SU(4) fermions at fillings 1/3, 2/3 and 5/2 of the n = 2 Landau level, with dipolar repulsion

Fermions with four degenerate flavours on the infinite plane are confined to the n = 2 Landau level, with ν particles per flux quantum. Lengths are in magnetic lengths. Parallel dipoles stand side by side in a frozen Gaussian transverse state with oscillator length 0.3. The net contact term is tuned to zero, and the rest falls as 1/r³. The pair potential is v(r) = (4/√π) ∫₀^∞ s² exp(−s²r²) ds/(1 + 0.18s²)^(3/2). The level's form factor is F = 1 − x + (1/8)x², with x = k². We bound ε, the least interaction energy per particle less the uniform mean field, over all flavour states, in this projected model.

Bounds are rounded outwards: lower ones and their terms down, and upper ones (the trial states' energies) up. Gaps and percentages come from the printed numbers.

The guiding centres Rⱼ have a structure factor s = ⟨|Σⱼ exp(ik·Rⱼ)|²⟩/N ≥ 0, averaged over angles and without the mean density's peak. Write x = k² and [f] = ∫s f exp(−x/2) dx. A particle has on average aₘ = 2ν − 2(−1)ᵐ + [Lₘ] ≥ 0 partners of relative angular momentum m, with Laguerre's Lₘ(x). Swapping a pair's flavours gives −(−1)ᵐ, so the SU(4) generators' structure factor, also nonnegative, has moments [Lₘ]′ = 15/2 − (5/4)aₘ for even m and −15/2 + (3/4)aₘ for odd m. Pairs of holes can't be negative in number either, so aₘ ≥ 20 − 40/ν for odd m and 12 − 24/ν for even m. With U = (1 − x + (1/8)x²)² v̂/(4π), ε = ε₀ + [U]/2, where ε₀ = −½∫U exp(−x/2) dx = −0.5907, rounded down. Since s ≥ 0, any W ≤ U has [W] ≤ [U], and any Y ≥ 0 has [Y] ≥ 0. A certificate is a W whose moment the constraints bound from below. Interval arithmetic proves each inequality for all x > 0.

ν = 1/3.
W = 0.2224L₀ − 0.000075L₁ + 0.13035L₂ + 0.035625L₃ + 0.183975L₄ + 0.027925L₅ = 0.6002 − 1.243025x + 1.620325x²/2 − 1.050775x³/6 + 0.3236x⁴/24 − 0.027925x⁵/120 ≤ U
Y = 0.0004L₀ − 0.0001L₁ + 0.0002L₂ − 0.0001L₃ + 0.0001L₄ − 0.0001L₅ = 0.0004 + 0.0001x − 0.0005x²/2 + 0.0007x³/6 − 0.0004x⁴/24 + 0.0001x⁵/120 ≥ 0

x | 0.5 | 1.2 | 2.5 | 4 | 6.2 | 9.5 | 14.4
U | 0.2904 | 0.0004 | 0.3966 | 0.6731 | 0.0906 | 3.795 | 63.49
W | 0.1602 | −0.00004 | 0.3237 | 0.5959 | 0.0894 | 3.573 | 63.43
Y | 0.0004 | 0.0003 | 0.0003 | 0.0009 | 0.0022 | 0.0075 | 0.0977

So [W] − [Y]′ = 0.939 − 1.2004ν + 0.2229a₀ + 0.1306a₂ + 0.0357a₃ + 0.1841a₄ + 0.028a₅, and ε ≥ −0.5907 + 0.2694 = −0.3213.

ν = 2/3.
W = 0.1597L₀ + 0.103L₂ + 0.1563L₄ + 0.0152L₅ = 0.4342 − 0.9072x + 1.1928x²/2 − 0.7772x³/6 + 0.2323x⁴/24 − 0.0152x⁵/120 ≤ U

x | 0.5 | 1.2 | 2.5 | 4 | 7.7 | 10 | 15 | 20.9
U | 0.2904 | 0.0004 | 0.3966 | 0.6731 | 0.2706 | 5.878 | 79.19 | 401
W | 0.1141 | 0.0003 | 0.2355 | 0.4058 | 0.2697 | 5.594 | 77.66 | 401

So [W] = 0.8076 − 0.8684ν + 0.1597a₀ + 0.103a₂ + 0.1563a₄ + 0.0152a₅, and ε ≥ −0.5907 + 0.1143 = −0.4764.

ν = 5/2. No short certificate was found that gains much.

Upper bounds come from Hartree–Fock states with full flavours and one partly filled. Uniform occupation f of a flavour gives its particles fε₀. Each crystal starts as named and is iterated towards self-consistency, which changes its pattern where marked.

State | ν = 1/3 | ν = 2/3 | ν = 5/2
uniform occupation | −0.196 | −0.393 | −0.531
stripes | −0.260 (period 6.1) | −0.425 (period 6.1) | −0.542 (period 6.2)
triangular Wigner crystal | −0.219 | −0.405 (of holes) | −0.536 (relaxed to another pattern)
triangular crystal of 2-particle bubbles | −0.268 | −0.429 (of holes) | −0.538
triangular crystal of 3-particle bubbles | −0.263 | −0.427 (of holes) | −0.541
triangular crystal of 4-particle bubbles | −0.238 | −0.414 (of holes) | −0.540

Optimized lower bounds follow, first from the pair constraints up to a given m, and last with one group of them left out.

Constraints | ν = 1/3 | ν = 2/3 | ν = 5/2 | Time
s ≥ 0 alone | −0.591 | −0.591 | −0.591 | –
m ≤ 1 | −0.591 | −0.591 | −0.591 | 0.1 s
m ≤ 3 | −0.591 | −0.591 | −0.591 | 0.09 s
m ≤ 5 | −0.318 | −0.477 | −0.591 | 0.1 s
m ≤ 7 | −0.313 | −0.477 | −0.591 | 0.1 s
m ≤ 11 | −0.312 | −0.477 | −0.591 | 0.1 s
m ≤ 15 | −0.312 | −0.477 | −0.591 | 0.2 s
m ≤ 19 | −0.312 | −0.477 | −0.591 | 0.2 s
m ≤ 19 without aₘ ≥ 0 | −0.591 | −0.591 | −0.591 | –
m ≤ 19 without the flavour channel | −0.312 | −0.477 | −0.591 | –
m ≤ 19 without hole pairs | – | – | −0.591 | –

With gaps relative to the best trial energy:
At ν = 1/3, −0.312 ≤ ε ≤ −0.268 (16%); at maximal polarization, the pair constraints of the one partly filled flavour give ε ≥ −0.311.
At ν = 2/3, −0.4764 ≤ ε ≤ −0.429 (11%); at maximal polarization, the pair constraints of the one partly filled flavour give ε ≥ −0.451.
At ν = 5/2, −0.591 ≤ ε ≤ −0.542 (9.0%); at maximal polarization, the pair constraints of the one partly filled flavour give ε ≥ −0.553.

The first amplitudes at the relaxations' optima are uncertified, and 0 means under 0.0005. They're left out for ν = 5/2.

m | 0 | 1 | 2 | 3 | 4 | 5 | 6 | 7
pseudopotential Vₘ | 0.387 | 0.100 | 0.221 | 0.113 | 0.250 | 0.0768 | 0.0352 | 0.0205
ν = 1/3: aₘ with pair constraints | 0 | 1.15 | 0 | 0 | 0 | 0 | 0 | 0.18
in the best trial state | 0 | 1.04 | 0 | 0.37 | 0 | 1.08 | 0 | 1.63
ν = 2/3: aₘ with pair constraints | 0 | 2.76 | 0 | 1.82 | 0 | 0 | 4.62 | 0.64
in the best trial state | 0 | 2.52 | 0 | 2.19 | 0 | 2.54 | 0 | 2.81